4-state Potts model on the simple cubic lattice, with J₁, J₂, J₃, J₄ and J₅

The infinite simple cubic lattice consists of the integer points (x, y, z), with metric R² = x² + y² + z². Each site has one of 4 colours s, and H = Σ J δ(sᵢ, sⱼ), counting each pair once, with couplings labelled by symmetry class.

class | R² | example | pairs per site
1 | 1 | (0,0,0) to (1,0,0) | 3
2 | 2 | (0,0,0) to (1,1,0) | 6
3 | 3 | (0,0,0) to (1,1,1) | 4
4 | 4 | (0,0,0) to (2,0,0) | 3
5 | 5 | (0,0,0) to (2,1,0) | 12

Bound the ground-state energy per site, E₀, for (J₁, J₂, J₃, J₄, J₅) = (−5, 1, 1, 1, 1), (2, 1, −2, 1, −1) and (4, 1, 1, 1, 1).

With spatial averages P = ⟨δ(sᵢ, sⱼ)⟩, the energy per site is E = 3J₁P₁ + 6J₂P₂ + 4J₃P₃ + 3J₄P₄ + 12J₅P₅. An inequality that holds in every state of a small cluster can be averaged over all the cluster's symmetry images. That makes it a linear constraint on these moments in any configuration, periodic or not. Below, a, b, c, … are the values on a cluster's sites, in order, and brackets give the classes of their pairs. Each step adds a constraint that the last optimum violates, and minimizes E again. The steps were picked from a wider search, with the final certificate known.

For (−5, 1, 1, 1, 1), E = −15P₁ + 6P₂ + 4P₃ + 3P₄ + 12P₅. Term by term, E ≥ −15 at the moments (P₁, P₂, P₃, P₄, P₅) = (1, 0, 0, 0, 0).
On the right triangle a (0,0,0), b (1,0,0), c (0,1,0) [ab, ac in class 1; bc in 2], weights −1, 1, 1 give ⟨Σ N²⟩ = 3 − 4P₁ + 2P₂ ≥ 1, or L₁ = 1 − 2P₁ + P₂ ≥ 0. Here N is the total weight of the sites of one colour, and 4 integers with a given sum have the least Σ N² when as equal as possible. It was −1 at the last optimum; now linear programming gives E ≥ −9 at (1, 1, 0, 0, 0).
On the straight row a (0,0,0), b (1,0,0), c (2,0,0) [ab, bc in 1; ac in 4], weights 1, −1, 1 give ⟨Σ N²⟩ = 3 − 4P₁ + 2P₄ ≥ 1, or L₂ = 1 − 2P₁ + P₄ ≥ 0. It was −1; now E ≥ −15/2 at (1/2, 0, 0, 0, 0).
On a (−1,0,0), b (0,0,0), c (1,0,0), d (0,1,0) [ab, bc, bd in 1; ad, cd in 2; ac in 4], weights 1, −1, 1, 1 give ⟨Σ N²⟩ = 4 − 6P₁ + 4P₂ + 2P₄ ≥ 1+1, or L₃ = 1 − 3P₁ + 2P₂ + P₄ ≥ 0. It was −1/2; now E ≥ −7 at (2/3, 1/3, 0, 1/3, 0).
On a (−1,−1,0), b (0,0,0), c (1,0,0), d (0,1,0) [bc, bd in 1; ab, cd in 2; ac, ad in 5], weights 1, −1, 1, 1 give ⟨Σ N²⟩ = 4 − 4P₁ + 4P₅ ≥ 1+1, or L₄ = 1 − 2P₁ + 2P₅ ≥ 0. It was −1/3; now E ≥ −6 at (1/2, 0, 0, 1/2, 0).
On the tetrahedron a (0,0,0), b (1,0,0), c (0,1,0), d (0,0,1) [ab, ac, ad in 1; bc, bd, cd in 2], weights −1, 1, 1, 1 give ⟨Σ N²⟩ = 4 − 6P₁ + 6P₂ ≥ 1+1, or L₅ = 1 − 3P₁ + 3P₂ ≥ 0. It was −1/2, but (1/2, 1/6, 0, 1/6, 0) still reaches −6.
On a (0,0,−1), b (0,−1,0), c (−1,0,0), d (0,0,0), e (1,1,0), f (1,0,1), g (0,1,1) [ad, bd, cd in 1; ab, ac, bc, de, df, dg, ef, eg, fg in 2; ae, bf, cg in 3; af, ag, be, bg, ce, cf in 5], weights 1, 1, 1, −1, 1, 1, 1 give ⟨Σ N²⟩ = 7 − 6P₁ + 6P₂ + 6P₃ + 12P₅ ≥ 4+1+1+1, or L₆ = −P₁ + P₂ + P₃ + 2P₅ ≥ 0. It was −1/3; now E ≥ −5 at (2/3, 1/3, 0, 1/3, 1/6).
The certificate is E + 5 = 2L₂ + L₃ + 2L₄ + 4L₆, in which no term is negative. From above, a search of periodic cells suggests colour 1 at (0,0,0), (3,0,0), (0,3,0), (1,1,1), (2,1,1), (1,2,1), (1,1,2), (0,0,3); colour 2 at (1,0,0), (2,0,0), (1,3,0), (0,1,1), (3,1,1), (0,2,1), (0,1,2), (1,0,3); colour 3 at (2,1,0), (3,1,0), (0,0,1), (1,0,1), (0,3,1), (1,3,1), (0,0,2), (1,0,2); otherwise colour 4, with periods (2,2,2), (2,−2,2), (−2,2,2) (32-site cell). Per cell 48 of 96, 48 of 192, 32 of 128, 0 of 96 and 0 of 384 pairs are alike, and the moments are (1/2, 1/4, 1/4, 0, 0), so E₀ = −5.
Relative to the ordering energy (a uniformly random configuration’s energy minus this one’s), 5/2 + 5 = 15/2, the gap went 133%, 53%, 33%, 27%, 13%, 13%, 0, and dropping one constraint reopens it to 5.3% (L₂), 2.2% (L₃), 13% (L₄) or 13% (L₆). The simpler choice of colour 1 at (0,0,0), (0,0,1); colour 2 at (0,1,1), (0,0,3); colour 3 at (0,0,2), (0,1,2); otherwise colour 4, with periods (1,0,0), (0,2,2), (0,2,−2) (8-site cell) has moments (1/2, 1/6, 0, 1/3, 1/6), so the certificate's nonzero terms are L₂ = 1/3, L₃ = 1/6 and L₄ = 1/3, and it lies 2·(1/3) + 1/6 + 2·(1/3) = 3/2 above the lower bound.

For (2, 1, −2, 1, −1), E = 6P₁ + 6P₂ − 8P₃ + 3P₄ − 12P₅. With L₁ to L₆, E ≥ −20 at (0, 0, 1, 0, 1).
On (0,0,0), (2,1,0), (1,0,1) [ac in 2; bc in 3; ab in 5], weights 1, −1, 1 give ⟨Σ N²⟩ = 3 + 2P₂ − 2P₃ − 2P₅ ≥ 1, or L₇ = 1 + P₂ − P₃ − P₅ ≥ 0. It was −1; now E ≥ −14 at (0, 1, 1, 0, 1).
On (0,0,0), (2,0,0), (1,2,0) [ab in 4; ac, bc in 5], weights 1, 1, −1 give ⟨Σ N²⟩ = 3 + 2P₄ − 4P₅ ≥ 1, or L₈ = 1 + P₄ − 2P₅ ≥ 0. It was −1; now E ≥ −11 at (0, 1/2, 1, 0, 1/2).
On (0,0,0), (2,0,0), (1,1,1) [ac, bc in 3; ab in 4], weights 1, 1, −1 give ⟨Σ N²⟩ = 3 − 4P₃ + 2P₄ ≥ 1, or L₉ = 1 − 2P₃ + P₄ ≥ 0. It was −1, but (0, 1, 1, 1, 1) still reaches −11.
On (0,0,0), (2,0,0), (0,1,0) [ac in 1; ab in 4; bc in 5], weights 1, −1, 1 give ⟨Σ N²⟩ = 3 + 2P₁ − 2P₄ − 2P₅ ≥ 1, or L₁₀ = 1 + P₁ − P₄ − P₅ ≥ 0. It was −1; now E ≥ −31/3 at (0, 1/3, 2/3, 1/3, 2/3).
On a (1,0,−1), b (0,−1,0), c (−1,0,0), d (0,0,0), e (0,1,0), f (1,0,1) [bd, cd, de in 1; ad, bc, ce, df in 2; ab, ae, bf, ef in 3; af, be in 4; ac, cf in 5], weights −1, 1, 1, 1, 1, −1 give ⟨Σ N²⟩ = 6 + 6P₁ − 8P₃ + 4P₄ − 4P₅ ≥ 1+1, or L₁₁ = 2 + 3P₁ − 4P₃ + 2P₄ − 2P₅ ≥ 0. It was −4/3; now E ≥ −29/3 at (0, 0, 1/3, 1/3, 2/3).
On (0,0,0), (2,1,0), (1,2,0) [bc in 2; ab, ac in 5], weights −1, 1, 1 give ⟨Σ N²⟩ = 3 + 2P₂ − 4P₅ ≥ 1, or L₁₂ = 1 + P₂ − 2P₅ ≥ 0. It was −1/3; now E ≥ −17/2 at (0, 0, 1/2, 1/2, 1/2).
On the sites of L₆, weights 1, 1, 1, 1, −1, −1, −1 give ⟨Σ N²⟩ = 7 + 6P₁ + 6P₂ − 6P₃ − 12P₅ ≥ 1, or L₁₃ = 1 + P₁ + P₂ − P₃ − 2P₅ ≥ 0. It was −1/2; now E ≥ −7 at (1/4, 0, 1/2, 0, 3/8).
On a (0,0,−1), b (0,−1,0), c (−1,0,0), d (0,0,0), e (1,0,0), f (−1,1,0), g (1,1,0), k (0,1,1) [ad, bd, cd, cf, de, eg in 1; ab, ac, ae, bc, be, df, dg, dk, fk, gk in 2; af, ag, ck, ek in 3; ce, fg in 4; ak, bf, bg, bk, cg, ef in 5], weights 1, 1, 1, 1, 1, −1, −1, −1 give ⟨Σ N²⟩ = 8 + 4P₁ + 8P₂ − 8P₃ + 4P₄ − 12P₅ ≥ 1+1, or L₁₄ = 3 + 2P₁ + 4P₂ − 4P₃ + 2P₄ − 6P₅ ≥ 0. It was −3/4; now E ≥ −13/2 at (0, 1/4, 1/4, 0, 1/2).
The certificate is E + 13/2 = (1/4)L₈ + (1/2)L₁₁ + 3L₁₃ + (3/4)L₁₄ + (1/4)P₄. Take colour 1 at (0,0,0), (2,1,0), (1,3,0), (3,0,1), (1,1,1), (0,2,1), (1,0,2), (0,1,3); colour 2 at (3,0,0), (1,1,0), (0,3,0), (2,0,1), (0,1,1), (1,3,1), (0,0,2), (1,0,3); colour 3 at (2,0,0), (0,1,0), (1,2,0), (1,0,1), (3,1,1), (0,3,1), (1,1,2), (0,0,3); otherwise colour 4, with periods (2,2,2), (2,−2,2), (−2,2,2) (32-site cell). Per cell 0 of 96, 48 of 192, 32 of 128, 0 of 96 and 192 of 384 pairs are alike, which matches the optimum, so E₀ = −13/2.
Relative to the ordering energy, −5/4 + 13/2 = 21/4, the gap went 257%, 143%, 86%, 86%, 73%, 60%, 38%, 9.5%, 0, and dropping one constraint reopens it to 3.2% (L₈), 9.5% (L₁₁), 13% (L₁₃) or 9.5% (L₁₄). For general couplings the multipliers are (−6J₁ − 15J₂ − 2J₃ − 24J₅)/4 on L₈, (−3J₂ − 2J₃)/2 on L₁₁, 6J₁ + 3J₂ + 6J₃ on L₁₃, (3J₂ − 6J₁ − 6J₃)/4 on L₁₄ and (18J₁ + 21J₂ + 22J₃ + 12J₄ + 24J₅)/4 on P₄. Varying J₄ alone, the proof holds for J₄ ≥ 11/12.

For (4, 1, 1, 1, 1), E = 12P₁ + 6P₂ + 4P₃ + 3P₄ + 12P₅. With L₁ to L₁₄, E ≥ 0 at (0, 0, 0, 0, 0).
On a (0,−1,0), b (0,0,0), c (1,0,0), d (2,0,0), e (0,1,0) [ab, bc, be, cd in 1; ac, ce in 2; ae, bd in 4; ad, de in 5], unit weights give ⟨Σ N²⟩ = 5 + 8P₁ + 4P₂ + 4P₄ + 4P₅ ≥ 4+1+1+1, or L₁₅ = −1 + 4P₁ + 2P₂ + 2P₄ + 2P₅ ≥ 0. It was −1; now E ≥ 3/2 at (0, 0, 0, 1/2, 0).
On a (0,0,0), b (1,0,0), c (0,1,0), d (1,1,0), e (0,0,1) [ab, ac, ae, bd, cd in 1; ad, bc, be, ce in 2; de in 3], unit weights give ⟨Σ N²⟩ = 5 + 10P₁ + 8P₂ + 2P₃ ≥ 4+1+1+1, or L₁₆ = −1 + 5P₁ + 4P₂ + P₃ ≥ 0. It was −1; now E ≥ 9/4 at (0, 1/4, 0, 1/4, 0).
On a (0,0,0), b (2,0,0), c (0,1,0), d (2,1,0), e (1,2,0), f (1,0,1) [ac, bd in 1; af, bf, ce, de in 2; cf, df in 3; ab, cd in 4; ad, ae, bc, be, ef in 5], unit weights give ⟨Σ N²⟩ = 6 + 4P₁ + 8P₂ + 4P₃ + 4P₄ + 10P₅ ≥ 4+4+1+1, or L₁₇ = −2 + 2P₁ + 4P₂ + 2P₃ + 2P₄ + 5P₅ ≥ 0. It was −1/2; now E ≥ 3 at (0, 1/4, 0, 1/2, 0).
The certificate is E − 3 = (3/2)L₁₇ + 9P₁ + P₃ + (9/2)P₅. Take colour 1 where x + y − z ≡ 0 mod 4; colour 2 for 1; colour 3 for 2; otherwise colour 4 (4-site cell). Per cell 0 of 12, 12 of 24, 0 of 16, 0 of 12 and 0 of 48 pairs are alike, and the moments are (0, 1/2, 0, 0, 0), so E₀ = 3.
Relative to the ordering energy, 37/4 − 3 = 25/4, the gap went 48%, 24%, 12%, 0, and dropping one constraint reopens it to 12% (L₁₇). The simpler choice of colour 1 where x + y + z ≡ 0 mod 2; otherwise colour 2 (2-site cell) has moments (0, 1, 0, 1, 0), so the certificate's nonzero term is L₁₇ = 4, and it lies (3/2)·4 = 6 above the lower bound.

The searches whose results were kept took 1 s.